A ground-state bootstrap for a spin-½ chain with XXX, XYY, YYX and YZY terms

Each site n ∈ ℤ has a spin ½, with Pauli matrices Xₙ, Yₙ, Zₙ, and

H = Σₙ [−XₙXₙ₊₁Xₙ₊₂ + XₙYₙ₊₁Yₙ₊₂ + YₙYₙ₊₁Xₙ₊₂ + 0.5 YₙZₙ₊₁Yₙ₊₂].

Without a trial state, bound ⟨XₙXₙ₊₁⟩ and the energy per site, e, in every translation-invariant ground state.

Bounds are rounded outwards (lower ones down, upper ones up). Widths and percentages come from the printed bounds.

A ground state is stationary and no local operator A can lower its energy, so ⟨[H, A]⟩ = 0 and ⟨A†[H, A]⟩ ≥ 0. Here

[H, Xₙ] = 2i(−Xₙ₋₂Yₙ₋₁Zₙ − 0.5Yₙ₋₂Zₙ₋₁Zₙ − Xₙ₋₁ZₙYₙ₊₁ + 0.5Yₙ₋₁YₙYₙ₊₁ − Yₙ₋₁ZₙXₙ₊₁ − ZₙYₙ₊₁Xₙ₊₂ − 0.5ZₙZₙ₊₁Yₙ₊₂),
[H, Yₙ] = 2i(−Xₙ₋₂Xₙ₋₁Zₙ + Yₙ₋₂Yₙ₋₁Zₙ − Xₙ₋₁ZₙXₙ₊₁ − 0.5Yₙ₋₁XₙYₙ₊₁ − ZₙXₙ₊₁Xₙ₊₂ + ZₙYₙ₊₁Yₙ₊₂),
[H, Zₙ] = 2i(Xₙ₋₂Xₙ₋₁Yₙ + Xₙ₋₂Yₙ₋₁Xₙ − Yₙ₋₂Yₙ₋₁Yₙ + 0.5Yₙ₋₂Zₙ₋₁Xₙ + Xₙ₋₁XₙYₙ₊₁ + Xₙ₋₁YₙXₙ₊₁ + Yₙ₋₁XₙXₙ₊₁ + XₙYₙ₊₁Xₙ₊₂ + 0.5XₙZₙ₊₁Yₙ₊₂ + YₙXₙ₊₁Xₙ₊₂ − YₙYₙ₊₁Yₙ₊₂).

A semidefinite program over locally translation-invariant density matrices on four spins gives only ⟨XₙXₙ₊₁⟩ ≥ −1. Each line adds one equation, or the real part of one inequality, rescaled and with its strings translated to the origin. It was picked for its gain and brevity, from up to 12 violated ones tried at that step. Its value at the previous optimum and the program's new bound follow. Any last steps that gained almost nothing are left out.
- A = Y₁ − iZ₁: ⟨8X₁X₂ − 8Y₁Y₂ + 4X₁X₃ + 12X₁X₂X₃ − 8X₁Y₂Y₃ − 8Y₁Y₂X₃ − 3Y₁Z₂Y₃⟩ ≥ 0 (was −4.00), and now ⟨XₙXₙ₊₁⟩ ≥ −0.911.
- A = Y₁X₂ − iZ₁X₂: ⟨8X₁X₂ − 4Y₁Y₂ + 4X₁X₃ + 12X₁X₂X₃ − 4X₁Y₂Y₃ − 12Y₁Y₂X₃ − 5Y₁Z₂Y₃ − 4X₁Y₂Y₃X₄ − 2X₁Y₂Z₃Y₄⟩ ≥ 0 (was −2.35), and now ⟨XₙXₙ₊₁⟩ ≥ −0.894.
- A = Y₁: ⟨2X₁X₂Z₃ + 2X₁Z₂X₃ + Y₁X₂Y₃ − 2Y₁Y₂Z₃ + 2Z₁X₂X₃ − 2Z₁Y₂Y₃⟩ = 0 (was −0.90), and now ⟨XₙXₙ₊₁⟩ ≥ −0.882.
- A = X₁Y₂ − iX₁Z₂: ⟨8X₁X₂ − 4Y₁Y₂ + 4X₁X₃ + 12X₁X₂X₃ − 12X₁Y₂Y₃ − 4Y₁Y₂X₃ − 5Y₁Z₂Y₃ − 4X₁Y₂Y₃X₄ − 2Y₁Z₂Y₃X₄⟩ ≥ 0 (was −1.24), and now ⟨XₙXₙ₊₁⟩ ≥ −0.872.

Starting afresh from ⟨XₙXₙ₊₁⟩ ≤ 1:
- A = 2Y₁ + iZ₁: ⟨8X₁X₂ − 8Y₁Y₂ + 4X₁X₃ − 15X₁X₂X₃ + 7X₁Y₂Y₃ + 7Y₁Y₂X₃ + 3Y₁Z₂Y₃⟩ ≤ 0 (was 12.00), and still ⟨XₙXₙ₊₁⟩ ≤ 1.
- A = Z₁Y₂: ⟨2X₁X₂ + 2X₁X₃ − 2Y₁Y₃ + 2X₁X₂Y₃Y₄ + 2X₁Y₂X₃Y₄ − 2Y₁Y₂Y₃Y₄ + Y₁Z₂X₃Y₄ − 2Z₁Z₂X₃X₄ + 2Z₁Z₂Y₃Y₄⟩ = 0 (was 3.82), and now ⟨XₙXₙ₊₁⟩ ≤ 0.951.
- A = Z₁ − Z₁X₂: ⟨4X₁X₂ − 4Y₁Y₂ + 4X₁X₃ − 12X₁X₂X₃ + 8X₁Y₂Y₃ + 12Y₁Y₂X₃ + 5Y₁Z₂Y₃ + 4X₁X₂X₃X₄ − 4X₁Y₂Y₃X₄ − 4Y₁Y₂X₃X₄ − 2Y₁Z₂Y₃X₄⟩ ≤ 0 (was 2.81), and now ⟨XₙXₙ₊₁⟩ ≤ 0.899.

Starting afresh from e ≤ 1.913:
- A = Z₁ + 3Z₂: ⟨21X₁X₂X₃ − 18X₁Y₂Y₃ − 6Y₁X₂Y₃ − 18Y₁Y₂X₃ − 5Y₁Z₂Y₃⟩ ≥ 0 (was −37.14), and now e ≤ 0.431.
- A = 2Z₁ − X₂ − 2Z₂: ⟨16X₁X₂X₃ + 4X₁X₂Z₃ − 40X₁Y₂Y₃ + 4X₁Z₂X₃ + 34Y₁X₂Y₃ − 36Y₁Y₂X₃ + 4Y₁Y₂Z₃ − 27Y₁Z₂Y₃ − 4Z₁X₂X₃ + 4Z₁Y₂Y₃⟩ ≥ 0 (was −54.33), and now e ≤ 0.119.
- A = 2Y₁ − iX₁X₂ − Y₁X₂: ⟨4X₁X₂ + 4X₁X₃ − 15X₁X₂X₃ + 7X₁Y₂Y₃ + 9Y₁Y₂X₃ + 8Y₁Z₂Y₃ + 4X₁X₂X₃X₄ − 4Y₁Y₂X₃X₄ + 2Z₁Y₂Y₃X₄ + Z₁Y₂Z₃Y₄⟩ ≤ 0 (was 8.47), and now e ≤ 0.094.

The state may be averaged over complex conjugation and over the Pauli strings that commute with H, which settles many equations. With the remaining ones that fit the window (for single strings A within it), and the inequalities of all A on k adjacent spins, the bounds are as follows. Widths are those of e, relative to the estimate |e| ≈ 1.69403 from the trial state below.

spins | k | equations | ⟨XₙXₙ₊₁⟩ | e | width / |e| | time
3 | 1 | 1 | −0.960 to 1 | −3.026 to 0.001 | 179% | 0.05 s
4 | 2 | 5 | −0.845 to 0.831 | −1.913 to 0.001 | 113% | 0.09 s
5 | 3 | 22 | −0.603 to 0.741 | −1.900 to −0.647 | 74% | 1 s
6 | 3 | 92 | −0.575 to 0.701 | −1.899 to −0.654 | 73% | 17 s

A matrix-product state of bond dimension 32 has ⟨XₙXₙ₊₁⟩ = −0.2347 and proves e ≤ −1.69403. On five spins:

conditions | ⟨XₙXₙ₊₁⟩
equations only | −1 to 0.870
equations, k = 1 | −0.865 to 0.808
equations, k = 2 | −0.825 to 0.761
equations, k = 3 | −0.603 to 0.741
e ≤ −1.69403 only | −0.461 to 0.727
equations, k = 3, e ≤ −1.69403 | −0.403 to 0.631

On five spins positivity alone gives e ≥ −1.900, and commutators add nothing to these digits. Without a trial state, the best bounds are −0.575 ≤ ⟨XₙXₙ₊₁⟩ ≤ 0.701 and −1.899 ≤ e ≤ −0.654. They come from the first table's row for six spins. The programs' certificates are not printed.